Closed-walk bounds for the Kitaev model on a 1/7-depleted honeycomb lattice, K = (3, 1, 1)

Spins 1/2, with their three Pauli matrices Γ, sit on an infinite honeycomb lattice with 1/7 of its sites removed. Its 2D cell has twelve sites (A1 to A6, B1 to B6), and B6(−1,0) is B6 shifted by (−1,0) cells. Each cell's 15 bonds form three symmetry classes:
class 1, K₁ = 3: A1–B1, A2–B2, A3–B3, A4–B4, A5–B6(−1,0), A6–B5 (making dimers)
class 2, K₂ = 1: A1–A2, A1–A6, A2–A3, A3–A4, A4–A5, A5–A6 (making hexagons)
class 3, K₃ = 1: B1–B4(1,−1), B2–B6, B3–B5(0,1) (making dimers)
A site uses a different Γ for each of its bonds in H = Σ K ΓᵢΓⱼ. Bound the ground-state energy per site, e, without assuming a flux sector.

Bounds are rounded outwards (lower ones down, upper ones up). Gaps come from the printed bounds.

Kitaev's mapping turns H into free Majorana fermions with conserved bond signs uᵢⱼ = −uⱼᵢ = ±1. For the best signs, e = −⟨|ε|⟩/2, averaged over the eigenvalues ε of Mᵢⱼ = iKuᵢⱼ. Row sums show |ε| ≤ 5. The moments μₙ = ⟨εⁿ⟩ count closed walks, and odd loops cancel against their reverses. Let w₁ be the mean product of iu around these loops, from −1 (π flux) to 1:
w₁: A1–A2–A3–A4–A5–A6, one hexagon a cell
With ΣK² = 11 at A1 and 10 at B1,
  μ₂ = 21/2
  μ₄ = 277/2
  μ₆ = 2076 + w₁
  μ₈ = 66797/2 + 80w₁
  μ₁₀ = 1121131/2 + 3690w₁

Cauchy–Schwarz gives e ≥ −√μ₂/2 ≥ −1.6202. An even polynomial that touches t = |ε| from above at 2 and 4 uses more:
  2816 + 1200t² − 48t⁴ + t⁶ − 3456t = (t − 2)²(t − 4)²(44 + 12t + t²) ≥ 0.
Averaging gives 3456⟨|ε|⟩ ≤ 10844 + w₁, which is at most 10845, at w₁ = 1. So e ≥ −1205/768 > −1.5691.

For a trial sector, take u = 1 along each bond as listed, but −1 on A3–A4 and A5–A6, repeated in every cell. Then w₁ = 1, and this sector has μ₄ = 277/2 and μ₆ = 2077. Hölder's inequality gives e ≤ −√(μ₂³/μ₄)/2 ≤ −1.4455, and polynomials under |ε| of degree 8, 12, 16, 20 and 60 give −1.5425, −1.5600, −1.5624, −1.5627 and −1.5628. An uncertified band sum is −1.5628.

Any even polynomial above |ε| on [0, 5] bounds e from below once every loop is given its worst flux. A linear program picks one of each degree, and Sturm's theorem checks it. The last two columns describe the uncertified optimum, and unlike the others use that two loops' signs can fix a third's.
degree | loop types | e ≥ | relative gap to −1.5628 | touches at t | w₁
2 | 0 | −1.6202 | 3.7% | 3.2 | –
4 | 0 | −1.5851 | 1.4% | 2.9, 5.0 | –
6 | 1 | −1.5666 | 0.24% | 2.4, 4.0 | 1
8 | 1 | −1.5647 | 0.12% | 2.3, 3.9, 5.0 | −1
10 | 1 | −1.5632 | 0.026% | 2.1, 3.4, 4.3 | 1
12 | 2 | −1.5630 | 0.013% | 2.0, 3.3, 4.2, 5.0 | 1
14 | 2 | −1.5629 | 0.0064% | 2.0, 2.9, 3.7, 3.8, 4.4 | 1
16 | 3 | −1.5629 | 0.0064% | 2.0, 2.9, 3.7, 4.3, 5.0 | 1
18 | 5 | −1.5629 | 0.0064% | 1.9, 2.5, 2.6, 3.3, 3.9, 4.4 | 1
20 | 7 | −1.5629 | 0.0064% | 1.9, 2.5, 3.2, 3.9, 4.4, 5.0 | 1

The best lower bound is the table's entry for degree 14, from a separate polynomial that isn't printed. So −1.5629 ≤ e ≤ −1.5628.